Weighted Anderson clusters for the spin-(1, ½, ½) Heisenberg isosceles triangular tube

Each cell n ∈ ℤ has spins aₙ, bₙ and cₙ of lengths 1, ½ and ½ (ħ = 1), and

H = Σₙ [aₙ·aₙ₊₁ + bₙ·bₙ₊₁ + cₙ·cₙ₊₁ + 1.5 (aₙ·bₙ + bₙ·cₙ) + 2 aₙ·cₙ].

Bound the ground-state energy per cell, e, by sharing each coupling among its copies in a finite cluster, equally and then optimally.

Gaps come from the printed, rounded bounds.

If the translates of K add up to H, then e is at least K's lowest level. All bounds are verified and rounded outwards. On the consecutive sites a₁, b₁, c₁, a₂, b₂, c₂ (written a₁…c₂), equal shares give

K = a₁·a₂ + b₁·b₂ + c₁·c₂ + (3/4) (a₁·b₁ + a₂·b₂ + b₁·c₁ + b₂·c₂) + a₁·c₁ + a₂·c₂.

The sectors of K begin at −4.787 for total spin 0 (6 multiplets), −3.904 for 1 (13), −2.265 for 2 (11), 0.205 for 3 (5) and 3.625 for 4 (1). So e ≥ −4.787.

On a₁…a₃, equal shares give

K = (1/2) (a₁·a₂ + a₂·a₃) + b₁·b₂ + c₁·c₂ + (3/4) (a₁·b₁ + a₂·b₂ + b₁·c₁ + b₂·c₂) + a₁·c₁ + a₂·c₂.

The lowest sectors of K begin at −3.749 for total spin 0 (13 multiplets), −4.4014 for 1 (30), −3.380 for 2 (29) and −1.712 for 3 (17). So e ≥ −4.402.

The lowest multiplet has ⟨a₁·b₁⟩ = −0.60 and ⟨a₂·b₂⟩ = −0.54; ⟨a₁·c₁⟩ = −0.80 and ⟨a₂·c₂⟩ = −0.75. To first order, moving part of a positive coupling to a copy with a higher mean raises the level. Optimizing and rounding gives

K = 0.5 a₁·a₂ + 0.5 a₂·a₃ + b₁·b₂ + c₁·c₂ + 0.4 a₁·b₁ + 1.1 a₂·b₂ + 0.5 b₁·c₁ + b₂·c₂ + 0.5 a₁·c₁ + 1.5 a₂·c₂.

The lowest sectors of K begin at −3.787 for total spin 0, −4.380 for 1, −3.587 for 2 and −2.311 for 3. So e ≥ −4.380. This cluster's −4.378 in the table below uses the shares before rounding.

Matrix-product states of bond dimension χ give e ≤ −3.631 (χ = 2), −3.862 (χ = 4), −3.976 (χ = 8), −4.023 (χ = 16), −4.029 (χ = 32) and −4.030 (χ = 48). For 9 of the 17 clusters tried, picked by their results, the table has the lower bound with equal shares, that level's total spin, and the bound with optimized shares. A gap is the distance to −4.030 as a fraction of |e| ≈ 4.030.

cluster | spins | states | equal shares | total spin | gap | optimized | gap | time
a₁…c₂ | 6 | 144 | −4.787 | 0 | 19% | −4.787 | 19% | 0.02 s
a₁…a₃ | 7 | 432 | −4.402 | 1 | 9.2% | −4.378 | 8.6% | 0.05 s
a₁…b₃ | 8 | 864 | −4.422 | ½ | 9.7% | −4.277 | 6.1% | 0.08 s
b₁…a₄ | 9 | 1728 | −4.491 | 1 | 11% | −4.163 | 3.3% | 0.1 s
b₁…b₄ | 10 | 3456 | −4.606 | ½ | 14% | −4.159 | 3.2% | 0.3 s
c₁…c₄ | 10 | 3456 | −4.298 | ½ | 6.7% | −4.183 | 3.8% | 0.2 s
a₁…a₄ | 10 | 5184 | −4.226 | 1 | 4.9% | −4.136 | 2.6% | 0.3 s
a₁…b₄ | 11 | 10368 | −4.284 | ½ | 6.3% | −4.132 | 2.5% | 0.9 s
c₁…a₅ | 11 | 10368 | −4.211 | ½ | 4.5% | −4.136 | 2.6% | 0.6 s

So −4.132 ≤ e ≤ −4.030. The lower bound comes from the row a₁…b₄, by a separate certificate that is not printed. Optimized, b₁…a₄ already beats the −4.211 of eleven spins with equal shares. On b₁…a₄ optimizing gains 0.328. With the rest kept equal, reweighting aₙ·aₙ₊₁, bₙ·bₙ₊₁ and cₙ·cₙ₊₁ alone recovers 43% of the unrounded gain; aₙ·bₙ and bₙ·cₙ alone, 98%; aₙ·cₙ alone, 2% (separate gains need not add up).

On a₁…b₄, the rounded shares below, listed from left to right, prove e ≥ −4.133. This cluster's −4.132 in the table above uses the shares before rounding. At the optimum, some state of the lowest level gives all copies of a term one mean. The means are uncertified.

term | copies' means at equal shares | new shares | common mean at the optimum | trial state
aₙ·aₙ₊₁ | −1.23, −1.04, −1.24 | 0.25, 0.49, 0.26 | −1.100 | −0.993
bₙ·bₙ₊₁ | −0.46, −0.37, −0.36 | 0.38, 0.5, 0.12 | −0.368 | −0.333
cₙ·cₙ₊₁ | −0.31, −0.33 | 0.48, 0.52 | −0.303 | −0.267
aₙ·bₙ | −0.62, −0.52, −0.54, −0.86 | 0.12, 0.74, 0.66, −0.02 | −0.672 | −0.711
bₙ·cₙ | 0.16, 0.13, 0.16 | 0.31, 0.28, 0.91 | 0.192 | 0.204
aₙ·cₙ | −0.90, −0.78, −0.83 | 0.13, 1.15, 0.72 | −0.820 | −0.838

Periodic rings have the uncertified energies per cell −3.6969 for 3 cells (above [−4.132, −4.030]) and −4.1245 for 4 (inside).

With coupling J on aₙ·cₙ, the cluster a₁…a₃ has these rounded best shares. The upper bounds use χ ≤ 16.

J | equal-share bound | shares of aₙ·aₙ₊₁ | aₙ·bₙ | bₙ·cₙ | aₙ·cₙ | e ≥ | e ≤
0.5 | −3.780 | 0.5, 0.5 | 0.5, 1 | 0.5, 1 | 0.25, 0.25 | −3.770 | −3.293
1 | −3.824 | 0.5, 0.5 | 0.4, 1.1 | 0.5, 1 | 0.3, 0.7 | −3.812 | −3.307
3 | −5.255 | 0.5, 0.5 | 0.4, 1.1 | 0.5, 1 | 0.8, 2.2 | −5.232 | −4.915
4 | −6.186 | 0.5, 0.5 | 0.4, 1.1 | 0.5, 1 | 1.1, 2.9 | −6.164 | −5.860